Two fermions and an impurity in a one-dimensional trap

Two identical fermions A of mass 1 and an atom B of mass 3 move on a continuous line, each in a harmonic trap with ħ = ω = 1. Pairs repel by gδ(x − x′), with g(AB) = 3. E is the second level of even parity of the internal motion, without the centre of mass's ½.

Bounds are rounded outwards (lower ones down, upper ones up). Gaps come from the printed numbers.

In mass-scaled coordinates this is a plane oscillator, where a pair of reduced mass μ makes a δ line of strength γ = g√μ: 3√(3/4) = 2.5981 for AB. Each ordering fills a wedge of angle φ, with cos²φ = (1/2) × (3/4)/1² = 3/8 (52.24°) for AAB and cos²φ = (3/4) × (3/4)/3² = 1/16 (75.52°) for ABA. Free levels are 3, 5, 5, 7, 7, 7, 9, 9, …, and hard cores on all three pairs give 1 + 360°/75.52° in ABA, so 5 ≤ E ≤ 5.767.

In the free states with (3, 1) and (1, 3) quanta along and across AA, √π V = 2 × 2.5981 × [[0.3131, 0.2582], [0.2582, 0.4596]] ≈ [[1.627, 1.342], [1.342, 2.388]], with eigenvalues 0.613 and 3.402, so first order estimates 5 + 0.613/√π = 5.346.

Weinstein weakens each line by letting it act on only n Hermite modes. With G their free resolvent, each negative eigenvalue of 1/γ + G(ε) is a level lifted above ε. One mode for each line lifts this level by less than 0.01.

Rayleigh–Ritz with polynomials in each wedge's polar coordinates gives upper bounds. Gaps are relative to the shift from 5, about 0.313.
n | trial functions | lower | upper | gap | time
1 | hard cores | 5.00 | 5.77 | 246% | 40 ms
2 | hard cores | 5.15 | 5.77 | 198% | 40 ms
4 | 36 | 5.31255 | 5.31282 | 0.086% | 50 ms
8 | 78 | 5.31257730 | 5.31257794 | 0.00020% | 60 ms
So 5.31257730 ≤ E ≤ 5.31257794.

The same methods enclose the other low levels of this symmetry.
level | free | bounds (lower at n = 8) | all cores hard
lowest | 3 | [3.989203, 3.989207] | 1 + 180°/52.24° ≈ 4.446 in AAB
third | 5 | [5.939306, 5.939322] | 3 + 180°/52.24° ≈ 6.446 in AAB
fourth | 7 | [7.274372, 7.274376] | 3 + 360°/75.52° ≈ 7.767 in ABA
fifth | 7 | [7.474429, 7.474431] | 1 + 360°/52.24° ≈ 7.891 in AAB
sixth | 7 | [7.899865, 7.899918] | 5 + 180°/52.24° ≈ 8.446 in AAB

Scaling all couplings:
g(AB) | lower at n = 16 | upper
0.3 | 5.0349134 | 5.0349135
1.5 | 5.1723650 | 5.1723651
6 | 5.4771751 | 5.4771753
30 | 5.6990887 | 5.6990888